The vertical singlet–triplet gap of 2,2′-bifuran, by partitioning

2,2′-Bifuran, C₈H₆O₂, has the SMILES c1coc(-c2ccco2)c1, whose order numbers its heavy atoms. It is held planar, with these (y, z) in Å and their images under (y, z) → (−y, −z): C1 (0.68, 2.88), C2 (−0.68, 2.78), O3 (−1.06, 1.47), C4 (0.08, 0.71), C6 (−1.18, −1.54). Hydrogens lie on the outer bisectors, with C–H = 1.09 Å. Ĥ is the Coulomb Hamiltonian of 8 of its 12 valence π electrons (62 electrons in all are frozen) in 8 orbitals: π₃² π₄² π₅² π₆² of Hartree–Fock (RHF) in 6-31G, and the 4 virtual π combinations closest to the STO-3G space. Its rounded integrals define a finite-basis problem, not the continuum one. Energies are in mEh, with totals counted from E(RHF) = −455.899 Eh. The Fock levels are π₃ −410 (18% each on C10 and C6), π₄ −401 (20% each on C1 and C7), π₅ −376 (19% each on C1 and C7), π₆ −275 (17% each on C2 and C8), π₇ 165 (16% each on C10 and C6), π₈ 276 (20% each on C2 and C8), π₉ 322 (22% each on C1 and C7) and π₁₀ 391 (23% each on C4 and C5). Percentages are uncertified weights of orbitals on atoms and, below, of vectors in excitations i → a of the RHF determinant (only the largest are listed). The active orbitals are then relaxed to minimize the mean energy of the two states below (CASSCF), and keep their names.

Bound G = E(triplet) − E(singlet) between the lowest states of each spin in these orbitals (labels in C₂h), from growing sets of perturbatively selected configurations. Bounds are rounded outwards. Widths are taken from the printed bounds; other table entries, intermediate steps and diagnostics use unrounded values.

As an exception, the bounds on G come from the printed bounds on the two energies. The Ritz bound U is rounded up.

Each set starts from the heaviest configuration in its spin's lowest state, as found by an untimed diagonalization. The kept configurations give a Ritz bound U, with residual r. Replacing Ĥ's block among the others by anything smaller gives a lower bound, as a small Schur complement. Two choices are a flat floor q, and a scaled diagonal U + κ(D − U), with D each configuration's mean energy. The best q and κ are found from that whole block, and proved by Cholesky factorizations. For small r, the scaled bound is usually about U − e₂/κ, where e₂ = Σr²/(D − U) is the second-order correction.

The singlet (900 ¹Ag states) starts from RHF's occupations. Its largest second-order terms are 5.94 (π₅ π₆ → π₇ π₈), 5.65 (π₃ π₆ → π₇ π₁₀) and 5.65 (π₆² → π₇²). With a residual norm of 250.69 and q = 126, the flat bound is 63.90 − √(62.10² + 250.69²) ≈ −194.4.
kept | ms | U | ‖r‖ | q | flat bound | e₂ | κ | scaled bound | state that limits κ
1 | 500 | 1.8 | 251 | 126 | −194.4 | 79.9 | 0.21 | −178.1 | 24% π₆² → π₇²
6 | 510 | −20.3 | 233 | 174 | −181.3 | 62.6 | 0.31 | −158.8 | 15% π₃ → π₇
21 | 450 | −53.1 | 179 | 193 | −160.5 | 31.5 | 0.37 | −131.7 | 14% π₃ → π₇
67 | 460 | −81.6 | 103 | 248 | −122.2 | 7.39 | 0.44 | −101.5 | 2.1% π₃ π₅ π₆² → π₇² π₉²
178 | 560 | −87.9 | 65.4 | 279 | −162.6 | 2.65 | 0.50 | −94.2 | 4.2% π₅ π₆² → π₇ π₈²
405 | 1000 | −90.3 | 34.8 | 455 | −93.4 | 0.711 | 0.62 | −91.7 | 3.3% π₃ π₄ π₅ → π₈² π₁₀
With 178 kept, the scaled bound is 3.0 under the uncertified −91.176, and the flat one 71. Plain U − e₂ is no bound: with 1 kept it gives −78.1, above that −91.176.

The triplet (1184 ³Bu states) starts from π₆ → π₇. Left outside is a state that is 32% π₄ → π₇, too low for a useful κ. With a residual norm of 233.06 and q = 105, the flat bound is 120.78 − √(15.78² + 233.06²) ≈ −112.9.
kept | ms | U | ‖r‖ | q | flat bound | e₂ | κ | scaled bound | state that limits κ
1 | 470 | 136.6 | 233 | 105 | −112.9 | – | – | – | 32% π₄ → π₇
6 | 1100 | 98.2 | 219 | 205 | −75.2 | 59.2 | 0.24 | −44.1 | 14% π₃ π₆ → π₇²
23 | 930 | 72.6 | 191 | 221 | −74.1 | 39.8 | 0.30 | −32.8 | 23% π₃ π₆ → π₇²
81 | 1000 | 45.6 | 138 | 261 | −44.0 | 18.3 | 0.40 | −4.6 | 8.7% π₅² → π₈ π₉
223 | 1300 | 28.1 | 88.7 | 290 | −15.8 | 5.89 | 0.46 | 12.7 | 2.4% π₃ π₄ π₆² → π₇² π₉²
533 | 2200 | 22.4 | 53.2 | 610 | 16.6 | 1.83 | 0.59 | 18.8 | 2.4% π₃² π₅² → π₇ π₈² π₁₀
With 223 kept, the scaled bound is 7.4 under the uncertified 20.054, and the flat one 36. Plain U − e₂ is no bound: with 6 kept it gives 39.0, above that 20.054. Ignoring the signs outside the kept 223, as Gershgorin's discs do, would cut κ from 0.46 to −1.07.

Factorizations show that no other symmetry of either spin in this space falls below its bound. Row by row, with the better lower bound, G lies in [−114.7, 314.7], [−23.8, 257.0], [20.3, 204.3], [77.0, 147.1], [100.6, 122.3] and [109.1, 114.1]. The last is [2.96, 3.11] eV, with a width of 4.5% of the uncertified |G| = 111.2 mEh. In this space the singlet is lower, as row 3 is the first to show.